A particle in a tetromino with one partition

A B
C D

A to D are unit squares. A wall of zero thickness stands between C and D. Bound the lowest eigenvalue λ of the continuum −∇² in the lettered region, with ψ = 0 on its walls. Where is the coarse lower bound's slack?

Bounds are rounded outwards (lower ones down, upper ones up). Gaps come from the printed bounds.

Enlarging the region lowers λ, so the enclosing 2×2 box gives λ ≥ π²(1/4 + 1/4) ≥ 4.934. Rounding it into a disc of the same area 4 also lowers it (Faber–Krahn), so λ ≥ 2.4048²π/4 ≥ 4.542. Along a wall-to-wall chord of length ℓ, the kinetic energy is at least π²/ℓ² per unit probability. Summed over the axis-parallel chords through a point, 1/ℓ² is 1/4 + 1/4 = 1/2 in A and B; 1/4 + 1 = 5/4 in C and D. So λ ≥ π²/2 ≥ 4.934.

The inscribed 2×1 rectangle AB gives λ ≤ 5π²/4 ≤ 12.34. A better trial state mixes the normalized ground states of three rectangles, each extended by zero: u₁ on AB (2×1, level 12.34), u₂ on AC (1×2, level 12.34) and u₃ on BD (1×2, level 12.34). Where they overlap, (∫uᵢuⱼ, ∫∇uᵢ·∇uⱼ) is (0.360, 1.78) for u₁u₂ and u₁u₃. These are rounded to the safe side, and ψ = 10u₁ + 7u₂ + 7u₃ has ∫ψ² ≥ 298.8 and ∫|∇ψ|² ≤ 2941.72, so λ ≤ 9.846.

Hersch's method gives each shared edge its own number p, and adds p∫ψ² over that edge to the energy on one side and −p∫ψ² on the other, which changes nothing in total. Each square then separates into intervals with these Robin coefficients at their ends (∞ at walls), and λ is at least the lowest square's level. The table gives each interval's two coefficients and its ground state, with rounded constants and coordinates measured within the square, and adds up the exact levels, each rounded down.

square | x ends: ground state | y ends: ground state | level ≥
A | (∞, 0): sin(πx/2) | (1.7, ∞): sin(2.22(1−y)) | 2.46 + 4.94 = 7.40
B | (0, ∞): cos(πx/2) | (1.7, ∞): sin(2.22(1−y)) | 2.46 + 4.94 = 7.40
C | (∞, ∞): sin(πx) | (∞, −1.7): sinh(1.55y) | 9.86 − 2.42 = 7.44
D | (∞, ∞): sin(πx) | (∞, −1.7): sinh(1.55y) | 9.86 − 2.42 = 7.44

Hence λ ≥ 7.40, set by A and B. Subdividing tightens this. Each row below uses the optimal p on its grid for the lower bound, and Rayleigh–Ritz with piecewise biquadratic functions for the upper one. Graded parts grow as 1:3:5:… from both ends.

parts per side | numbers p | functions | lower | upper | gap/upper | time
1 | 3 | 7 | 7.42 | 8.95 | 17% | 9 ms
2 equal | 22 | 45 | 7.63 | 8.64 | 12% | 10 ms
4 equal | 108 | 217 | 7.93 | 8.50 | 6.7% | 30 ms
8 equal | 472 | 945 | 8.13 | 8.44 | 3.7% | 70 ms
8 graded | 472 | 945 | 8.26 | 8.39 | 1.5% | 70 ms
16 graded | 1968 | 3937 | 8.335 | 8.376 | 0.49% | 0.3 s

The certificate's 7.40 closes 72% of the gap between the chords' 4.934 and the upper bound 8.376.

With undivided squares, the best p makes all 4 levels equal, and their Lagrange multipliers act as probabilities. On the best trial state the 4 inequalities have a total slack of 8.376 − 7.42 ≈ 0.96. The shares, uncertified, are:

square | multiplier | trial probability | slack
A, B (each) | 39.6% | 41.1% | 38.5%
C, D (each) | 10.4% | 8.9% | 11.5%